Four protons and five neutrons in the 0f7/2 shell with an attraction in J = 6 pairs alone: bounds on the lowest T = 1/2 level

Four protons and five neutrons occupy one j = 7/2 orbit, a finite basis of 16 states. In MeV,
H = −n₆,
where n_J counts the pairs of angular momentum J = 0, …, 7 (isospin 1 for even J, 0 for odd). The lowest level thus has as many J = 6 pairs as its quantum numbers permit. Bound E, the lowest of the 180 levels with isospin T = 1/2 and any total spin I.

Bounds are rounded outwards (lower ones down, upper ones up). Gaps and percentages come from the printed numbers.

⟨H⟩ depends only on the mean n_J ≥ 0, so minimizing it under any conditions that every state obeys bounds E from below. There are 9·8/2 = 36 pairs, so E ≥ 36·(−1) = −36. Written as a sum over pairs, T² fixes Y = n₀ + n₂ + n₄ + n₆ at T(T + 1)/2 + 3·9·7/8 = 24. These sum rules give −24.00, at n₁ = 12 and n₆ = 24.

The square of the rank-k multipole operator (k = 1, …, 7) can't be negative. Recoupled into pairs, it is G_k = 9 + 2 Σ R_k(J) n_J ≥ 0, with R_k(J) = −8(−1)^J{7/2 7/2 J; 7/2 7/2 k} (a 6j symbol). The isovector one (k ≥ 1) is G′_k = 27 + 2 (Σ_(J even) − 3 Σ_(J odd)) R_k(J) n_J ≥ 0. The seven holes form pairs too. In a channel of w = 2J + 1 (singlet) or 3(2J + 1) (triplet) states, reordering the operators counts h_J = n_J + w(1 − 2·9/16) ≥ 0 of them, so n₀ ≥ 3/8, n₁ ≥ 3/8, n₂ ≥ 15/8, n₃ ≥ 7/8, n₄ ≥ 27/8, n₅ ≥ 11/8, n₆ ≥ 39/8 and n₇ ≥ 15/8. The SO(5) quasi-spin Casimir gives n₀ = [(9 − v)(13 − v)/4 + t(t + 1) − 3/4]/8 at seniority v and reduced isospin t. State counting allows (v, t) = (1, 1/2), (3, 3/2), (3, 1/2), (5, 3/2), (5, 1/2) and (7, 1/2), with n₀ = 3, 9/4, 15/8, 11/8, 1 and 3/8, so n₀ ≤ 3.

Of these 23 inequalities the minimum violates eleven. Each step imposes the violated one that raises the bound most. Only the closest runners-up are named, and bounds come from the unrounded minima.
1. Imposing n₄ ≥ 27/8 gives E ≥ −20.63, at n₁ = 12, n₄ = 27/8 and n₆ = 165/8. In its place, G₃ (which was −31) would give −20.82, n₂ ≥ 15/8 would give −22.13 and n₀ ≥ 3/8 would give −23.63.
2. Imposing n₂ ≥ 15/8 gives E ≥ −18.75, at n₁ = 12, n₂ = 15/8, n₄ = 27/8 and n₆ = 75/4. In its place, n₀ ≥ 3/8 would give −20.25, n₃ ≥ 7/8 would give no gain and n₅ ≥ 11/8 would give no gain.
3. Imposing n₀ ≥ 3/8 gives E ≥ −18.38, at n₀ = 3/8, n₁ = 12, n₂ = 15/8, n₄ = 27/8 and n₆ = 147/8. In its place, n₃ ≥ 7/8 would give no gain.
4. Imposing n₃ ≥ 7/8 gains nothing, but moves the minimum to n₀ = 3/8, n₁ = 89/8, n₂ = 15/8, n₃ = 7/8, n₄ = 27/8 and n₆ = 147/8.
5. Imposing n₅ ≥ 11/8 gains nothing, but moves the minimum to n₀ = 3/8, n₁ = 39/4, n₂ = 15/8, n₃ = 7/8, n₄ = 27/8, n₅ = 11/8 and n₆ = 147/8.
6. Imposing n₇ ≥ 15/8 gains nothing, but moves the minimum to n₀ = 3/8, n₁ = 63/8, n₂ = 15/8, n₃ = 7/8, n₄ = 27/8, n₅ = 11/8, n₆ = 147/8 and n₇ = 15/8.
7. G₃ = 9 − (462 n₀ + 286 n₁ + 22 n₂ − 186 n₃ − 202 n₄ + 6 n₅ + 238 n₆ − 98 n₇)/231 is −16.2 there. Imposing G₃ ≥ 0 gives E ≥ −18.33, at n₀ = 3/8, n₂ = 15/8, n₃ = 35/4, n₄ ≈ 3.43, n₅ = 11/8, n₆ ≈ 18.32 and n₇ = 15/8. In its place, G′₂ (which was −24) would give no gain.
8. G′₃ = 27 − (462 n₀ − 858 n₁ + 22 n₂ + 558 n₃ − 202 n₄ − 18 n₅ + 238 n₆ + 294 n₇)/231 is −13.2 there. Imposing G′₃ ≥ 0 gives E ≥ −16.59, at n₀ = 3/8, n₁ ≈ 1.62, n₂ = 15/8, n₃ ≈ 7.13, n₄ ≈ 5.16, n₅ = 11/8, n₆ ≈ 16.59 and n₇ = 15/8. In its place, G₄ (which was −9.1) would give −16.80.
9. G₄ = 9 + (1386 n₀ + 506 n₁ − 462 n₂ − 606 n₃ + 154 n₄ + 618 n₅ − 462 n₆ + 98 n₇)/693 is −4.97 there. Imposing G₄ ≥ 0 gains nothing, but moves the minimum to n₀ = 3/8, n₁ ≈ 0.324, n₂ = 15/8, n₃ ≈ 1.49, n₄ ≈ 5.16, n₅ = 11/8, n₆ ≈ 16.59 and n₇ ≈ 8.81.
10. Imposing n₁ ≥ 3/8 gives E ≥ −16.56, at n₀ = 3/8, n₁ = 3/8, n₂ = 15/8, n₃ ≈ 1.55, n₄ ≈ 5.20, n₅ = 11/8, n₆ ≈ 16.55 and n₇ ≈ 8.70. In its place, G′₁ (which was −2.9) would give no gain.
11. G′₂ = 27 + (210 n₀ − 510 n₁ + 98 n₂ − 30 n₃ − 70 n₄ + 330 n₅ − 70 n₆ − 294 n₇)/105 is −7.3 there. Imposing G′₂ ≥ 0 gives E ≥ −16.49, at n₀ = 3/8, n₁ = 3/8, n₂ = 15/8, n₃ = 201/88, n₄ ≈ 5.267, n₅ ≈ 2.293, n₆ ≈ 16.483 and n₇ ≈ 7.048. In its place, G′₁ (which was −1.9) would give −16.54.
Now all 23 hold, and n₄ ≥ 27/8, n₃ ≥ 7/8, n₅ ≥ 11/8, n₇ ≥ 15/8 and G′₃ are no longer tight. The linear program's multipliers give a certificate, in which no term after the first is negative in this sector. Using Σ n_J = 36,
H = −2901/176 + (19/33) h₂ + (89/99) h₀ + (7/16) G₃ + (3/16) G₄ + (7/11) h₁ + (5/528) G′₂ − (23/99) (Y − 24) ≥ −2901/176.
Leaving out one group at a time, the linear program falls to −18.38 without the odd-rank G_k, to −17.25 without the hole pairs, to −16.59 without the even-rank G_k and to −16.56 without the G′_k, and can spare seniority.

Trial states in this sector bound E from above. The one of seniority 1, with n_J ≈ 3.00, 1.00, 3.89, 2.33, 7.00, 3.67, 10.11, 5.00, gives E ≤ −10.11. The best T = 1/2 vector in 313 determinants (80 ms), with n_J ≈ 0.38, 0.55, 2.59, 1.56, 6.91, 3.36, 14.13, 6.53, gives E ≤ −14.12. The best vector's excess of 2.37 MeV over −16.49 comes from the certificate's terms (multiplier times value in the unrounded state), led by (7/16)·2.76 for G₃ (51%), (3/16)·3.10 for G₄ (25%), (19/33)·0.714 for h₂ (17%), (7/11)·0.174 for h₁ (5%) and (5/528)·5.29 for G′₂ (2%).

For O of the form a†a†a† (T1) or a†a†a (T2), the three-body terms of O†O + OO† ≥ 0 cancel, which leaves 37 matrix conditions on the n_J, of size ≤ 8. Step 11 violates 16, above all T2 at rank 3/2 and isospin 1/2. That one implies 112 n₀ + 14 n₁ + n₂ − 47 n₃ + 44 n₄ + 153 n₅ − 43 n₆ − 21 n₇ ≥ 0, where step 11 has −332, and this cut alone gives −15.92. With all 37, a minimum (uncertified) has n_J ≈ 0.38, 0.49, 2.46, 1.47, 6.73, 3.35, 14.44, 6.69.
conditions | E ≥ | gap | time
sum rules | −24.00 | 332% | <1 ms
linear program | −16.49 | 80% | 2 ms
+ T1 | −14.62 | 17% | 30 ms
+ T2 | −14.44 | 11% | 70 ms
Gaps to the upper bound are shares of the 2.98 MeV of binding below −11.14, the mean energy of all T = 1/2 states. So −14.44 ≤ E ≤ −14.12 MeV, with the lower bound from the T2 row, whose own certificate isn't printed.

At fixed I, Σ J(J + 1) n_J is fixed too, and each spin gets its own two lower bounds and upper bound. Here are eight of them.
I | levels | linear program | + T1, T2 | E ≤
17/2 | 14 | −15.41 | −13.82 | −12.46
19/2 | 12 | −15.52 | −13.89 | −12.89
21/2 | 8 | −15.64 | −13.97 | −13.11
23/2 | 6 | −15.77 | −14.05 | −13.70
25/2 | 4 | −15.91 | −14.14 | −13.83
27/2 | 2 | −16.06 | −14.24 | −13.39
29/2 | 1 | −16.23 | −14.34 | −14.12
31/2 | 1 | −16.40 | −14.44 | −14.12
The lowest T = 1/2 level lies at or below −14.12. Run on all 16 possible spins, listed or not, the linear program excludes none. Adding T1 and T2 leaves 25/2 ≤ I ≤ 31/2, the least bound among the rest being −14.05 at I = 23/2.